Barta and Temple with polynomials for a linear-plus-quadratic potential in a ball

(a) A particle in the unit ball, with ψ = 0 on the boundary, has H = −∇² + V with V = 4r + 20r² (ħ²/2m = 1). E₀ is its lowest energy. Enclose E₀.
(b) As in (a), with V = 12r + 20r².
(c) As in (a), with V = 20r + 20r².

Bounds are rounded outwards (lower ones down, upper ones up), the second level without V is rounded down, and energy variances are rounded up. Gaps and percentages come from the rounded numbers as printed.

(a) The ground state has no node, so work among radial states. Here ∇²ψ = ψ″ + 2ψ′/r, with weight r².

If ψ > 0 inside, Barta's inequality gives E₀ ≥ inf U, where U = Hψ/ψ.

For ψ = (1 − r)(1 − r/2) = 1 − 3r/2 + r²/2, Hψ = 3/r − 3 + 4r + 14r² − 28r³ + 10r⁴, and
  r(2 − r)(U − 212/15) = 6 − 424r/15 + 332r²/15 + 36r³ − 20r⁴ = (r − 2/5)²[20r(1 − r) + 52/3] + 24(r − 11/30)² ≥ 0
so E₀ ≥ 212/15 > 14.13.

Without V the second level of this sector is 4π² > 39. As
  V = 4r + 20r² ≥ 0
H's second level is E₁ ≥ 39 = ρ. If E₁ ≥ ρ, then (H − E₀)(H − ρ) ≥ 0, so a state of mean energy η < ρ and variance σ² gives Temple's bounds η − σ²/(ρ − η) ≤ E₀ ≤ η.

For ψ = 1 − r/2 − 3r²/2 + r³, (H − 17)ψ = 1/r − 8 + r/2 + 87r²/2 − 33r³ − 26r⁴ + 20r⁵. Averaging over the normalized measure, ⟨rⁿ⟩ = 3/(n + 3). Then
  ‖ψ‖² = ⟨1 − r − 11r²/4 + 7r³/2 + 5r⁴/4 − 3r⁵ + r⁶⟩ = 1 − 3/4 − 33/20 + 7/4 + 15/28 − 9/8 + 1/3 = 79/840
  (ψ, (H − 17)ψ) = ⟨1/r − 17/2 + 3r + 225r²/4 − 127r³/2 − 297r⁴/4 + 126r⁵ − 4r⁶ − 56r⁷ + 20r⁸⟩ = 3/2 − 17/2 + 9/4 + 135/4 − 127/4 − 891/28 + 189/4 − 4/3 − 84/5 + 60/11 = −1/4620
  ‖(H − 17)ψ‖² = ⟨1/r² − 16/r + 65 + 79r − 3047r²/4 + 1039r³/2 + 9261r⁴/4 − 3217r⁵ − 1153r⁶ + 3456r⁷ − 644r⁸ − 1040r⁹ + 400r¹⁰⟩ = 3 − 24 + 65 + 237/4 − 9141/20 + 1039/4 + 3969/4 − 9651/8 − 1153/3 + 5184/5 − 1932/11 − 260 + 1200/13 = 3305/3432
so η = 17 + (−1/4620)/(79/840) = 14771/869 and σ² = (3305/3432)/(79/840) − (2/869)² < 10.3. Thus E₀ ≥ 14771/869 − 10.3/(39 − 14771/869) > 16.52.

So 16.52 ≤ E₀ ≤ 17.00, a gap of 4.6% of the kinetic energy (10.4). Numerically (uncertified) E₀ ≈ 16.919. On the same scale the lower bounds 14.13 and 16.52 miss it by 27% and 3.8%, and the upper by 0.78%.

(b) For ψ = (1 − r)(1 − r/2) = 1 − 3r/2 + r²/2, Hψ = 3/r − 3 + 12r + 2r² − 24r³ + 10r⁴, and
  r(2 − r)(U − 151/9) = 6 − 302r/9 + 367r²/9 + 28r³ − 20r⁴ = (r − 1/3)²[(1 − r)(16/3 + 20r) + 427/9] + 11/81 ≥ 0
so E₀ ≥ 151/9 > 16.77.

As
  V = 12r + 20r² ≥ 0
H's second level is E₁ ≥ 39 = ρ.

For ψ = 1 − r − r²/2 + r³/2, (H − 21)ψ = 2/r − 18 + 27r + 37r²/2 − 73r³/2 − 4r⁴ + 10r⁵. Averaging over the normalized measure, ⟨rⁿ⟩ = 3/(n + 3). Then
  ‖ψ‖² = ⟨1 − 2r + 2r³ − 3r⁴/4 − r⁵/2 + r⁶/4⟩ = 1 − 3/2 + 1 − 9/28 − 3/16 + 1/12 = 25/336
  (ψ, (H − 21)ψ) = ⟨2/r − 20 + 44r + 3r²/2 − 155r³/2 + 147r⁴/4 + 83r⁵/2 − 105r⁶/4 − 7r⁷ + 5r⁸⟩ = 3 − 20 + 33 + 9/10 − 155/4 + 63/4 + 249/16 − 35/4 − 21/10 + 15/11 = −21/880
  ‖(H − 21)ψ‖² = ⟨4/r² − 72/r + 432 − 898r − 83r² + 2297r³ − 5779r⁴/4 − 3853r⁵/2 + 6897r⁶/4 + 662r⁷ − 714r⁸ − 80r⁹ + 100r¹⁰⟩ = 12 − 108 + 432 − 1347/2 − 249/5 + 2297/2 − 17337/28 − 11559/16 + 2299/4 + 993/5 − 2142/11 − 20 + 300/13 = 102789/80080
so η = 21 + (−21/880)/(25/336) = 28434/1375 and σ² = (102789/80080)/(25/336) − (441/1375)² < 17.2. Thus E₀ ≥ 28434/1375 − 17.2/(39 − 28434/1375) > 19.74.

So 19.74 ≤ E₀ ≤ 20.68, a gap of 8.7% of the kinetic energy (10.8). Numerically (uncertified) E₀ ≈ 20.463. On the same scale the lower bounds 16.77 and 19.74 miss it by 34% and 6.7%, and the upper by 2.0%.

(c) For ψ = (1 − r)(1 − r/2) = 1 − 3r/2 + r²/2, Hψ = 3/r − 3 + 20r − 10r² − 20r³ + 10r⁴, and
  r(2 − r)(U − 97/5) = 6 − 194r/5 + 297r²/5 + 20r³ − 20r⁴ = (r − 3/10)²[(1 − r)(12 + 20r) + 54] + 3/50 + 2r/25 ≥ 0
so E₀ ≥ 97/5 = 19.4.

As
  V = 20r + 20r² ≥ 0
H's second level is E₁ ≥ 39 = ρ.

For ψ = 1 − 3r/2 + r²/2, (H − 24)ψ = 3/r − 27 + 56r − 22r² − 20r³ + 10r⁴. Averaging over the normalized measure, ⟨rⁿ⟩ = 3/(n + 3). Then
  ‖ψ‖² = ⟨1 − 3r + 13r²/4 − 3r³/2 + r⁴/4⟩ = 1 − 9/4 + 39/20 − 3/4 + 3/28 = 2/35
  (ψ, (H − 24)ψ) = ⟨3/r − 63/2 + 98r − 239r²/2 + 41r³ + 29r⁴ − 25r⁵ + 5r⁶⟩ = 9/2 − 63/2 + 147/2 − 717/10 + 41/2 + 87/7 − 75/8 + 5/3 = 17/840
  ‖(H − 24)ψ‖² = ⟨9/r² − 162/r + 1065 − 3156r + 4204r² − 1324r³ − 2296r⁴ + 2000r⁵ − 40r⁶ − 400r⁷ + 100r⁸⟩ = 27 − 243 + 1065 − 2367 + 12612/5 − 662 − 984 + 750 − 40/3 − 120 + 300/11 = 386/165
so η = 24 + (17/840)/(2/35) = 1169/48 and σ² = (386/165)/(2/35) − (17/48)² < 40.9. Thus E₀ ≥ 1169/48 − 40.9/(39 − 1169/48) > 21.56.

So 21.56 ≤ E₀ ≤ 24.36, a gap of 25% of the kinetic energy (11.3). Numerically (uncertified) E₀ ≈ 23.887. On the same scale the lower bounds 19.40 and 21.56 miss it by 40% and 21%, and the upper by 4.2%.